Temple's bound with a proved gap for a 12-site piece of the triangular lattice in the Hubbard model

The sites, with one orbital each, lie on a triangular grid:

   1   2   3
 4       5   6
   7   8   9  10
    11      12

The 19 nearest-neighbour bonds are 1–2–3, 5–6, 7–8–9–10, 1–4, 2–5, 3–5, 3–6, 4–7, 5–8, 5–9, 6–9, 6–10, 7–11, 8–11, 9–12 and 10–12. The Hamiltonian is H = −t Σ hᵢⱼ + Σ εᵢnᵢ + U Σ nᵢ↑nᵢ↓, where hᵢⱼ = Σσ (c†ᵢσ cⱼσ + h.c.) hops along a bond. Here t = 1 and U = 3, so energies are in units of t. The site energy εᵢ is −3 on site 7, and 0 elsewhere.

With four electrons and total spin 0, this finite lattice model has 1,716 multiplets, with energies E₀ ≤ E₁ ≤ …. We bound E₀ from both sides, using only products of the Hamiltonian with vectors.

Bounds are rounded outwards: lower ones (including Temple's ρ) down, and upper ones (the mean energies) up. Differences and percentages come from the printed numbers.

Temple's inequality says that a state with mean energy m and variance σ² gives E₀ ≥ m − σ²/(ρ − m), provided that m < ρ ≤ E₁. It follows from ⟨(H − E₀)(H − ρ)⟩ ≥ 0. A Ritz value for E₁ is an upper bound, so it can't serve as ρ. But the repulsion is positive, so no level Eⱼ falls as U grows, and at U = 0 all are known. The one-electron levels are −4.1237, −3.4195, −1.9096, −1.1646, −0.5298, 0.0751, 0.3420, 0.8464, 1.4038, 1.5289, 1.7933 and 2.1577. Listing their occupations from the lowest up, the free singlets begin:

level | occupations | energy
E₀ | 22 | −15.0864
E₁ | 211 | −13.5765
E₂ | 121 | −12.8723
E₃ | 2101 | −12.8315
E₄ | 21001 | −12.1967
E₅ | 1201 | −12.1273

The free E₁ gives ρ = −13.577, but at U = 3 the best trial state has m = −13.3492106, which is above it. So start from E₂ ≥ −12.873 and raise U in steps, with the start and the steps planned from the numerical low spectrum up to the final U. Eⱼ ≥ x means that at most j levels lie below x, so finding i of them in a window under x leaves at most j − i below the window, there and at all larger U. Residuals verify each value to 10⁻⁴ (0.01 s in all, without the planning).

U | known | eigenvalues found below that | conclusion
1.6 | E₂ ≥ −12.873 | −12.8860 | E₁ ≥ −12.887

So ρ = −12.887 is valid at U = 3. The trial states are Lanczos vectors grown from the free ground singlet, which has Σ⟨nᵢ↑nᵢ↓⟩ = 0.00004 + 2×0.0032 + 0.0110 + 0.0490 + 0.0387 + 0.5925 + 0.0183 + 0.0470 + 0.0103 + 0.0074 + 0.0024 ≈ 0.7830, and so m ≈ −15.0864 + 3×0.7830. The tridiagonal matrix begins with −12.74, −5.91, −2.99, 0.07, −1.26 on its diagonal and 1.82, 4.16, 4.19, 5.64 beside it. Lehmann's bound is Temple's for the vector of the same Krylov space that makes it highest. Widths are shares of the 0.612 that m gains in all.

Lanczos steps | m ≥ E₀ | σ² | ρ − m | Temple | width | Lehmann | width
0 | −12.737 | 3.31 | −0.150 | no bound | – | no bound | –
1 | −13.191 | 1.02 | 0.304 | −16.6 | 557% | −15.96 | 452%
2 | −13.314 | 0.257 | 0.427 | −13.92 | 99% | −13.78 | 76%
3 | −13.337 | 0.0632 | 0.450 | −13.48 | 23% | −13.45 | 18%
4 | −13.344 | 0.0279 | 0.457 | −13.406 | 10% | −13.382 | 6.2%
6 | −13.3480 | 0.00406 | 0.4610 | −13.3569 | 1.5% | −13.3529 | 0.80%
8 | −13.34875 | 0.00142 | 0.46175 | −13.3519 | 0.51% | −13.3499 | 0.19%
10 | −13.349095 | 0.000558 | 0.462095 | −13.3504 | 0.21% | −13.34947 | 0.061%
12 | −13.349191 | 0.000109 | 0.462191 | −13.34943 | 0.039% | −13.349289 | 0.016%
15 | −13.3492106 | 0.0000092 | 0.4622106 | −13.349231 | 0.0033% | −13.349221 | 0.0017%

Taking E₀ ≈ −13.3492106, after two steps the upper bound is off by 0.035 and Temple's by 0.57. The inequality allows the admixed states to sit at ρ, 0.462 above E₀, while their typical excitation energy σ²/(m − E₀) is 0.257/0.035 ≈ 7.3. The numerical E₁ ≈ −12.581 in place of ρ would narrow Temple's last bracket by a factor of 1.66. Temple's last bound is −13.349231, and Lehmann's best gives −13.349221 ≤ E₀ ≤ −13.3492106. This singlet is nondegenerate, with the next at least 0.4622106 higher.